Spin-3/2 Ising model on the breathing pyrochlore lattice, with J₁, J₂ and D

The infinite breathing pyrochlore lattice has sites (0,0,0), (2,2,0), (2,0,2), (0,2,2), repeated with periods (5,5,0), (5,0,5) and (0,5,5), with metric R² = x² + y² + z². Each site has a doubled spin S = ±1 or ±3, and H = Σ J SᵢSⱼ + Σ D Sᵢ², counting each pair once, with couplings labelled by symmetry class.

class | R² | example | pairs per site
1 | 8 | (0,0,0) to (2,2,0) | 3/2
2 | 18 | (−3,−3,0) to (0,0,0) | 3/2

Bound the ground-state energy per site, E₀, for (J₁, J₂, D) = (2, 1, 2), (20, −5, 18), (2, −1, 2) and (−3, 1, 2).

With spatial averages Q = ⟨S²⟩ and C = ⟨SᵢSⱼ⟩, the energy per site is E = (3/2)J₁C₁ + (3/2)J₂C₂ + DQ. An inequality that holds in every state of a small cluster can be averaged over all the cluster's symmetry images. That makes it a linear constraint on these moments in any configuration, periodic or not. Below, a, b, c, … are the values on a cluster's sites, in order, and brackets give the classes of their pairs. Each step adds a constraint that the last optimum violates, and minimizes E again. The steps were picked from a wider search, with the final certificate known.

For (2, 1, 2), E = 2Q + 3C₁ + (3/2)C₂. Term by term, E ≥ −77/2 at the moments (Q, C₁, C₂) = (1, −9, −9).
On the pair a (0,0,0), b (2,2,0) [in class 1], ⟨(a+b)²⟩ = 2Q + 2C₁, so L₁ = Q + C₁ ≥ 0. It was −8 at the last optimum; now linear programming gives E ≥ −45/2 at (9, −9, −9).
On the equilateral triangle a (0,0,0), b (2,2,0), c (2,0,2) [all pairs in class 1], ⟨(a+b+c)²⟩ = 3Q + 6C₁ ≥ 1, as the sum is odd, so L₂ = −1 + 3Q + 6C₁ ≥ 0. It was −28; now E ≥ −25/2 at (1, −1/3, −9).
On (−3,−3,0), (0,0,0) [in class 2], ⟨(a+b)²⟩ = 2Q + 2C₂, so L₃ = Q + C₂ ≥ 0. It was −8; now E ≥ −17/2 at (9, −13/3, −9).
On (−3,0,−3), (−3,−3,0), (0,0,0) [all pairs in class 2], (a+b+c)² ≥ 1 gives L₄ = −1 + 3Q + 6C₂ ≥ 0. It was −28; now E ≥ −3/2 at (9, −13/3, −13/3).
On the regular tetrahedron a (0,−3,−3), b (−3,0,−3), c (−3,−3,0), d (0,0,0) [all pairs in class 2], ⟨(a+b+c+d)²⟩ = 4Q + 12C₂, so L₅ = Q + 3C₂ ≥ 0. It was −4; now E ≥ 1/2 at (1, −1/3, −1/3).
The certificate is E − 1/2 = (1/2)L₂ + (1/2)L₅, in which no term is negative. From above, a search of periodic cells suggests S = −1 where y ≡ 2 mod 5; otherwise S = +1 (4-site cell). Per cell SᵢSⱼ sums to −2 over 6 and −2 over 6 pairs, which matches the optimum, so E₀ = 1/2.
Relative to the ordering energy (a uniformly random configuration’s energy minus this one’s), 10 − 1/2 = 19/2, the gap went 411%, 242%, 137%, 95%, 21%, 0, and dropping one constraint reopens it to 147% (L₂) or 21% (L₅). For general couplings the multipliers are J₁/4 on L₂, J₂/2 on L₅ and (4D − 3J₁ − 2J₂)/4 on (−1 + Q). Varying J₂ alone, the proof holds for 0 ≤ J₂ ≤ 1. Below 0 the structure is beaten by S = −1 where y ≡ 0, 7 mod 10; otherwise S = +1 (8-site cell), with moments (1, −1/3, 1).

For (20, −5, 18), E = 18Q + 30C₁ − (15/2)C₂. With L₁ to L₅, E ≥ −119/2 at (1, −1/3, 9).
On the sites of L₃, ⟨(b−a)²⟩ = 2Q − 2C₂, so L₆ = Q − C₂ ≥ 0. It was −8; now E ≥ −71/2 at (9, −13/3, 9).
On the regular tetrahedron a (0,0,0), b (2,2,0), c (2,0,2), d (0,2,2) [all pairs in class 1], ⟨(a+b+c+d)²⟩ = 4Q + 12C₁, so L₇ = Q + 3C₁ ≥ 0. It was −4; now E ≥ 1/2 at (1, −1/3, 1).
The certificate is E − 1/2 = (15/2)L₆ + 10L₇ + (1/2)(−1 + Q). Take S = −1 where y ≡ 0, 7 mod 10; otherwise S = +1 (8-site cell). Per cell SᵢSⱼ sums to −4 over 12 and 12 over 12 pairs, which matches the optimum, so E₀ = 1/2.
Relative to the ordering energy, 90 − 1/2 = 179/2, the gap went 67%, 40%, 0, and dropping one constraint reopens it to 67% (L₆) or 40% (L₇). The simpler choice of S = −1 where y ≡ 2 mod 5; otherwise S = +1 (4-site cell) has moments (1, −1/3, −1/3), so the certificate's nonzero term is L₆ = 4/3, and it lies (15/2)·(4/3) = 10 above the lower bound.

For (2, −1, 2), E = 2Q + 3C₁ − (3/2)C₂. With L₁ to L₇, E ≥ −9/2 at (9, −3, 9).
The certificate is E + 9/2 = L₆ + L₇ + (1/2)(9 − C₂). Take S = −3 where y ≡ 0, 7 mod 10; otherwise S = +3 (8-site cell). Per cell SᵢSⱼ sums to −36 over 12 and 108 over 12 pairs, which matches the optimum, so E₀ = −9/2.
Relative to the ordering energy, 10 + 9/2 = 29/2, dropping one constraint reopens the gap to 55% (L₆) or 28% (L₇). As C₁ = −3 − (1/3)L₆ + (1/3)L₇ + (1/3)(9 − C₂), any configuration within ε of E₀ has −3 − (1/3)ε ≤ C₁ ≤ −3 + (2/3)ε.

For (−3, 1, 2), E = 2Q − (9/2)C₁ + (3/2)C₂. With L₁ to L₇, E ≥ −39 at (1, 9, −1/3).
On the sites of L₁, ⟨(a−b)²⟩ = 2Q − 2C₁, so L₈ = Q − C₁ ≥ 0. It was −8; now E ≥ −27 at (9, 9, −3).
The certificate is E + 27 = (1/2)L₅ + (3/2)L₈ + 3(9 − C₁). Take S = −3 where y ≡ 0 mod 2; otherwise S = +3 (8-site cell). Per cell SᵢSⱼ sums to 108 over 12 and −36 over 12 pairs, which matches the optimum, so E₀ = −27.
Relative to the ordering energy, 10 + 27 = 37, the gap went 32%, 0, and dropping one constraint reopens it to 5.4% (L₅) or 32% (L₈). For general couplings the multipliers are J₂/2 on L₅, (2D − J₂)/2 on L₈ and (J₂ − 3J₁ − 2D)/2 on (9 − C₁). Varying J₂ alone, the proof holds for 0 ≤ J₂ ≤ 4. Below 0 the structure is beaten by S = −3 everywhere, with moments (9, 9, 9).

The searches whose results were kept took 0.1 s.